The head of the 2 ← 0 band of ¹¹B⁸⁰Se

For the ²Σ⁺ state of ¹¹B⁸⁰Se, with electron spin ignored, let ρ = r/(1.759 Å) > 0 be the scaled bond length and z = 1 − 1/ρ. At rotational quantum number J, in cm⁻¹,

H_J = 0.5631(−d²/dρ² + J(J + 1)/ρ²) + V, V = 415600z² − 371000z³ − 784000z⁴ − 369000z⁵ + 15000000z⁶.

The constant B = 0.5631 belongs to the reduced mass 9.6763 u. V was fitted to CCSD(T)/def2-TZVPP energies from 1.54 to 2.08 Å (rms error 5 cm⁻¹ about its unrounded minimum) and made to keep a single well outside that range; the rounded numbers define H_J.

Its eigenvalues are E(v, J), v = 0, 1, …. The R branch has lines R(J) = E(2, J + 1) − E(0, J). Find a J at which they stop rising and turn back, and prove it. All claims are about this model, not about experiment.

Bounds, including derived ones, are rounded outwards (lower ones down, upper ones up). Widths come from the rounded bounds, not all of which are printed.

An uncertified grid solution has rotational constants B₀ = 0.561229 and B₂ = 0.553642. With m = J + 1 the lines are then near 1901.96 + 1.114871m − 0.007587m², highest at J ≈ 72.47. The centrifugal term −4Dm³, with D = 0.5631²/415600 = 7.63×10⁻⁷, moves this to 69.48, and the grid's own lines peak at J = 68. A proof needs opposite signs for

R(68) − R(67) = E(2, 69) − E(2, 68) − E(0, 68) + E(0, 67),
R(69) − R(68) = E(2, 70) − E(2, 69) − E(0, 69) + E(0, 68).

Upper bounds alone decide neither. Sharp lower bounds up to v = 2 need a rough one on v = 3. Sturm's theorem gives V ≥ 326000z² on z < 1. This Kratzer potential has the exact levels 326000·(1 − g/n²), with g = 326000/0.5631 = 578938.022 and n = v + ½ + √(g + (J + ½)²). Hence E(3, 67) ≥ 5489.4 (n = 767.367967), E(3, 68) ≥ 5563.7 (n = 767.456983), E(3, 69) ≥ 5639.1 (n = 767.547297) and E(3, 70) ≥ 5715.6 (n = 767.638909).

At J = 69, the 3 functions ρ^(844.6 + k) exp(−834ρ), k = 0, 1, 2, have Ritz values θ = 3175.100, 4113.359, 5040.723, rounded up. The residuals (H − θᵢ)φᵢ of the Ritz vectors have the Gram matrix

G ≈ [191.39, −52.056, 24.669; −52.056, 747.67, −149.80; 24.669, −149.80, 1808.9].

The distances to 5639.1 are d = 2464.0, 1525.7, 598.38. Lehmann's lower bounds are the eigenvalues of the matrix form of Temple's formula,

θᵢδᵢⱼ − Gᵢⱼ/√(dᵢdⱼ) ≈ [3175.022, 0.027, −0.020; 0.027, 4112.868, 0.157; −0.020, 0.157, 5037.700],

namely E(0, 69) ≥ 3175.021, E(1, 69) ≥ 4112.868 and E(2, 69) ≥ 5037.699.

The table's first two rows take their upper bounds from ρ^844.6 to ρ^846.6, times exp(−834ρ), and each later row adds one power at either end. Widths of enclosures are relative to 2B = 1.1262, the spacing of lines near the band's origin. Bounds that are not printed are kept to 7 decimals. Lehmann's times leave out optimizing the Kratzer potential and the exponents.

lower bounds | width of E(0, 69) | width of E(2, 69) | R(68) − R(67) | R(69) − R(68) | time
Kratzer | 4880% | 21100% | [−293, 294] | [−293, 293] | 300 ms
Lehmann, 3 functions | 7.0% | 269% | [−3.2, 3.2] | [−3.2, 3.2] | 30 ms
Lehmann, 5 functions | 0.0027% | 262% | [−3.0, 3.0] | [−3.0, 3.0] | 30 ms
Lehmann, 7 functions | 1.8×10⁻⁵% | 0.19% | [0.0141, 0.0185] | [−0.0031, 0.0014] | 30 ms
Lehmann, 9 functions | 8.9×10⁻⁶% | 0.023% | [0.01605, 0.01655] | [−0.00113, −0.00059] | 40 ms
Lehmann, 11 functions | 8.9×10⁻⁶% | 4.4×10⁻⁵% | [0.0163034, 0.0163046] | [−0.0008516, −0.0008504] | 50 ms

Both signs are first decided with 9 functions. The last row gives

J | E(0, J) | E(2, J + 1) | R(J)
67 | [3023.2249197, 3023.2249198] | [4964.6856676, 4964.6856681] | [1941.4607478, 1941.4607484]
68 | [3098.5888544, 3098.5888545] | [5040.0659063, 5040.0659068] | [1941.4770518, 1941.4770524]
69 | [3175.0321339, 3175.0321340] | [5116.5083348, 5116.5083353] | [1941.4762008, 1941.4762014]

So the R branch of ¹¹B⁸⁰Se turns back at J = 68, about 39.5 cm⁻¹ above the band's origin. The rigid estimate 72.47 is 4 lines too late, and the corrected one, 69.48, is 1 line too late.

Gaps and ratios use the printed bounds unless stated. Intermediate decimals and uncertified values are each rounded from full precision, but the formula for the lines and both estimates of J use the printed constants.